A waveguide of width 5 with one bulge

x | 0 | 3 | 5 | 7 | 13 | 19 | 22 | 26 | 28 | 30 | 36 | 39
ceiling | 5 | 5 | 6 | 8 | 11 | 10 | 8 | 8 | 6 | 3 | 2 | 2
floor | 0 | 1 | 0 | 1 | 1 | 0 | −2 | −1 | −3 | −4 | −4 | −3

Two hard walls run straight between these heights, and level beyond them. Bound the eigenvalues λₙ of −∇² below the continuum.

Bounds are rounded outwards (lower ones down, upper ones up), and all levels with the potential V are rounded down. Gaps and percentages come from the printed numbers.

The continuum's edge is π²/25 = 0.3947842. A cross-section of width w costs at least V = π²/w², so the lowest level of −f″ + Vf is a lower bound. Trial states f(x) times the local transverse ground state instead see W = V + (π²(a² + ab + b²)/3 + (a − b)²/4)/w², where a and b are the floor's and ceiling's slopes. So every level of −f″ + Wf is an upper bound (Born–Huang).

x | w | a, b | Ww²
0 to 3 | 5 to 4 | 1/3, 0 | 28π²/27 + 1/36 = 10.26
3 to 5 | 4 to 6 | −1/2, 1/2 | 13π²/12 + 1/4 = 10.94
5 to 7 | 6 to 7 | 1/2, 1 | 19π²/12 + 1/16 = 15.69
7 to 13 | 7 to 10 | 0, 1/2 | 13π²/12 + 1/16 = 10.75
13 to 19 | 10 | −1/6, −1/6 | 37π²/36 = 10.14
19 to 22 | 10 | −2/3, −2/3 | 13π²/9 = 14.26
22 to 26 | 10 to 9 | 1/4, 0 | 49π²/48 + 1/64 = 10.09
26 to 28 | 9 | −1, −1 | 2π² = 19.74
28 to 30 | 9 to 7 | −1/2, −3/2 | 25π²/12 + 1/4 = 20.81
30 to 36 | 7 to 6 | 0, −1/6 | 109π²/108 + 1/144 = 9.968
36 to 39 | 6 to 5 | 1/3, 0 | 28π²/27 + 1/36 = 10.26

At the energy edge − κ², the solution that decays on the left starts with f′/f = κ. By Sturm, a level lies lower exactly if f has a node or ends with f′/f < −κ. In unit steps, integrate with each step's least V at κ = 0.53, and with its largest W at κ = 0.5. The integration carries unrounded values.

to x | w there | least V | f′/f | largest W | f′/f
1 | 14/3 | 0.395 | 0.530 | 0.471 | 0.548
2 | 13/3 | 0.453 | 0.566 | 0.547 | 0.608
3 | 4 | 0.526 | 0.620 | 0.641 | 0.680
4 | 5 | 0.395 | 0.559 | 0.684 | 0.721
5 | 6 | 0.274 | 0.465 | 0.438 | 0.596
6 | 13/2 | 0.234 | 0.401 | 0.436 | 0.558
7 | 7 | 0.201 | 0.350 | 0.371 | 0.506
8 | 15/2 | 0.175 | 0.305 | 0.219 | 0.388
9 | 8 | 0.154 | 0.265 | 0.191 | 0.314
10 | 17/2 | 0.137 | 0.228 | 0.168 | 0.257
11 | 9 | 0.122 | 0.192 | 0.149 | 0.208
12 | 19/2 | 0.109 | 0.157 | 0.133 | 0.162
13 | 10 | 0.099 | 0.123 | 0.119 | 0.117
14 | 10 | 0.099 | 0.096 | 0.101 | 0.065
15 | 10 | 0.099 | 0.073 | 0.101 | 0.020
16 | 10 | 0.099 | 0.054 | 0.101 | −0.024
17 | 10 | 0.099 | 0.037 | 0.101 | −0.069
18 | 10 | 0.099 | 0.021 | 0.101 | −0.122
19 | 10 | 0.099 | 0.005 | 0.101 | −0.189
20 | 10 | 0.099 | −0.010 | 0.143 | −0.236
21 | 10 | 0.099 | −0.025 | 0.143 | −0.312
22 | 10 | 0.099 | −0.042 | 0.143 | −0.457
23 | 39/4 | 0.099 | −0.059 | 0.106 | −0.924
24 | 19/2 | 0.104 | −0.074 | 0.112 | −14.6
25 | 37/4 | 0.109 | −0.085 | 0.118 | node
26 | 9 | 0.115 | −0.091 | 0.125 | –
27 | 9 | 0.122 | −0.091 | 0.244 | –
28 | 9 | 0.122 | −0.092 | 0.244 | –
29 | 8 | 0.122 | −0.092 | 0.325 | –
30 | 7 | 0.154 | −0.058 | 0.425 | –
31 | 41/6 | 0.201 | 0.029 | 0.213 | –
32 | 20/3 | 0.211 | 0.120 | 0.224 | –
33 | 13/2 | 0.222 | 0.201 | 0.236 | –
34 | 19/3 | 0.234 | 0.265 | 0.249 | –
35 | 37/6 | 0.246 | 0.312 | 0.262 | –
36 | 6 | 0.260 | 0.348 | 0.277 | –
37 | 17/3 | 0.274 | 0.376 | 0.320 | –
38 | 16/3 | 0.307 | 0.412 | 0.361 | –
39 | 5 | 0.347 | 0.455 | 0.411 | –

The first ends above −0.53 with no node, so no level is below 0.1138. The second has a node, so λ₁ ≤ 0.1448. These and finer steps give these levels, where with V only the first is a bound:

step | levels with V | with W
1 | 0.1162, 0.1612, 0.2188, 0.2796, 0.3355, 0.39156 | 0.1354, 0.1985, 0.2785, 0.3181, 0.39326
1/4 | 0.1173, 0.1645, 0.2239, 0.2858, 0.3426 | 0.1341, 0.1949, 0.2718, 0.3109, 0.38550
1/32 | 0.1176, 0.1655, 0.2254, 0.2877, 0.3447 | 0.1337, 0.1939, 0.2699, 0.3089, 0.3832

Cutting off a lead 1.5 widths down with a Robin wall of coefficient κ leaves a tail that costs at least its threshold minus κ². So λₙ is at least the smaller of that and the cut region's n-th level, which finite elements bound by Lehmann–Goerisch. The same functions, with tails that decay at the rate κ, give upper bounds. Binding is the edge minus the upper bound.

n | κ | lower | upper | binding/edge | gap/binding
1 | 0.5157 | 0.128719 | 0.128720 | 67.4% | 0.00038%
2 | 0.4596 | 0.183453 | 0.183454 | 53.5% | 0.00047%
3 | 0.3716 | 0.256658 | 0.256660 | 35.0% | 0.0014%
4 | 0.319 | 0.292971 | 0.292973 | 25.8% | 0.0020%
5 | 0.1855 | 0.360358 | 0.360360 | 8.72% | 0.0058%

Neumann cuts at x = 0 and 39 leave level 6 at or above 0.4089, so exactly five levels lie below the edge. Of the binding energies of the first five, in steps of 1/32, V gives 104%, 108%, 123%, 105% and 145%, and W gives 98%, 95%, 90%, 84% and 34%.